Adding strictly correlated electrons to 6 sites of a simple cubic lattice

A finite lattice model has any number of electrons, at most one per site. The sites are A (0,0,0), B (1,0,0), C (0,0,1), D (3,0,0), E (4,0,0), F (4,1,1). The Coulomb pair energy 100/r is rounded to w = 100, 71, 58, 50, 33, 32, 30, 25, 24, 24 at squared distances r² = 1, 2, 3, 4, 9, 10, 11, 16, 17, 18. For 0 ≤ x ≤ 0.9 the mean occupations are ρ = A 0.8, B 0.9, C 0.9, D 0.1 + x, E x, F 0.1. A plan is a mixture of configurations (lists of occupied sites) with these means, and V(x) is the least mean repulsion of any plan.

The pair energies are
    B   C  D   E  F
A 100 100 33  25 24
B      71 50  33 30
C         32  24 24
D            100 58
E                71

Lower bounds. For a potential u on the sites, let c be the least of repulsion minus summed u over the 64 configurations. Averaging over a plan gives V(x) ≥ c + Σ u_i ρ_i(x), a line of slope u_D + u_E. Each u below is optimal at the stated x, and a configuration that attains c is in brackets.
1. At x = 0, u = (200, 188, 171, 82, 57, 54) has c = 271 − 559 = −288 (ABC) and Σuρ = 496.7 + 139x, so V ≥ 208.7 + 139x.
2. At x = 0.9, u = (258, 254, 227, 215, 182, 136) has c = 568 − 1136 = −568 (ABCDE) and Σuρ = 674.4 + 397x, so V ≥ 106.4 + 397x.
3. Lines 1 and 2 cross at x ≈ 0.40, where u = (233, 221, 203, 115, 82, 78) has c = 386 − 772 = −386 (ABCD) and Σuρ = 587.3 + 197x, so V ≥ 201.3 + 197x.
4. Lines 1 and 3 cross at x ≈ 0.13, where u = (225, 213, 195, 107, 82, 78) has c = 353 − 715 = −362 (ABCE) and Σuρ = 565.7 + 189x, so V ≥ 203.7 + 189x.
5. Lines 2 and 3 cross at x ≈ 0.47, where u = (233, 227, 203, 188, 155, 112) has c = 386 − 851 = −465 (ABCD) and Σuρ = 603.4 + 343x, so V ≥ 138.4 + 343x.
6. Lines 3 and 5 cross at x ≈ 0.43, where u = (233, 221, 203, 143, 110, 106) has c = 386 − 800 = −414 (ABCD) and Σuρ = 592.9 + 253x, so V ≥ 178.9 + 253x.
7. Lines 2 and 5 cross at x ≈ 0.59, where u = (233, 229, 203, 190, 157, 112) has c = 386 − 855 = −469 (ABCD) and Σuρ = 605.4 + 347x, so V ≥ 136.4 + 347x.

Upper bounds. At both ends, and wherever the highest line changes, a plan attains it:
x = 0: 0.6 ABC + 0.1 AB + 0.1 ACD + 0.1 BC + 0.1 BCF costs 0.6·271 + 0.1·100 + 0.1·165 + 0.1·71 + 0.1·125 = 208.7.
Lines 1 and 4, x = 5/50 = 0.1: 0.6 ABC + 0.1 ABF + 0.1 ACD + 0.1 BCD + 0.1 BCE costs 0.6·271 + 0.1·154 + 0.1·165 + 0.1·153 + 0.1·128 = 222.6.
Lines 4 and 3, x = 2.4/8 = 0.3: 0.3 ABCE + 0.2 ABC + 0.2 BCD + 0.1 ABCF + 0.1 ABD + 0.1 ACD costs 0.3·353 + 0.2·271 + 0.2·153 + 0.1·349 + 0.1·183 + 0.1·165 = 260.4.
Lines 3 and 6, x = 22.4/56 = 0.4: 0.4 ABCE + 0.2 BCD + 0.1 ABCD + 0.1 ABCF + 0.1 ABD + 0.1 ACD costs 0.4·353 + 0.2·153 + 0.1·386 + 0.1·349 + 0.1·183 + 0.1·165 = 280.1.
Lines 6 and 5, x = 40.5/90 = 0.45: 0.45 ABCE + 0.2 BCD + 0.15 ABCD + 0.1 ABD + 0.1 ACDF costs 0.45·353 + 0.2·153 + 0.15·386 + 0.1·183 + 0.1·271 = 292.75.
Lines 5 and 7, x = 2/4 = 0.5: 0.4 ABCE + 0.2 ABCD + 0.2 BCD + 0.1 ABDF + 0.1 ACDE costs 0.4·353 + 0.2·386 + 0.2·153 + 0.1·295 + 0.1·314 = 309.9.
Lines 7 and 2, x = 30/50 = 0.6: 0.3 ABCD + 0.3 ABCE + 0.2 BCDE + 0.1 ABDF + 0.1 ACDE costs 0.3·386 + 0.3·353 + 0.2·310 + 0.1·295 + 0.1·314 = 344.6.
x = 0.9: 0.6 ABCDE + 0.2 BCDE + 0.1 ABDF + 0.1 ACDE costs 0.6·568 + 0.2·310 + 0.1·295 + 0.1·314 = 463.7.
Mixing neighbouring plans attains it in between, so V is exact throughout. Its greatest sag below its end-to-end chord is 43.45, and relative to that the largest gap was 36% with 2 lines, 15% with 3 or 4, 4.0% with 5 and 0.85% with 6.

At a kink two potentials are optimal, so their difference stops a combination of counts n from fluctuating:
x | slope | in every optimal plan
0.1 | 139 → 189 | 25n(ABDE) + 24n(CF) = 74
0.3 | 189 → 197 | n(ABCD) = 3
0.4 | 197 → 253 | n(DEF) = 1
0.45 | 253 → 343 | 15n(DE) + 2n(BF) = 17
0.5 | 343 → 347 | n(BDE) = 2
0.6 | 347 → 397 | 25n(ABDE) + 24n(CF) = 99
For any bias b between 253 and 343, V(x) − bx is least at x = 0.45. Of the slope's overall rise of 258, the kinks where the total number is sharp carry 50 at x = 0.1 (three electrons) and 50 at x = 0.6 (four electrons).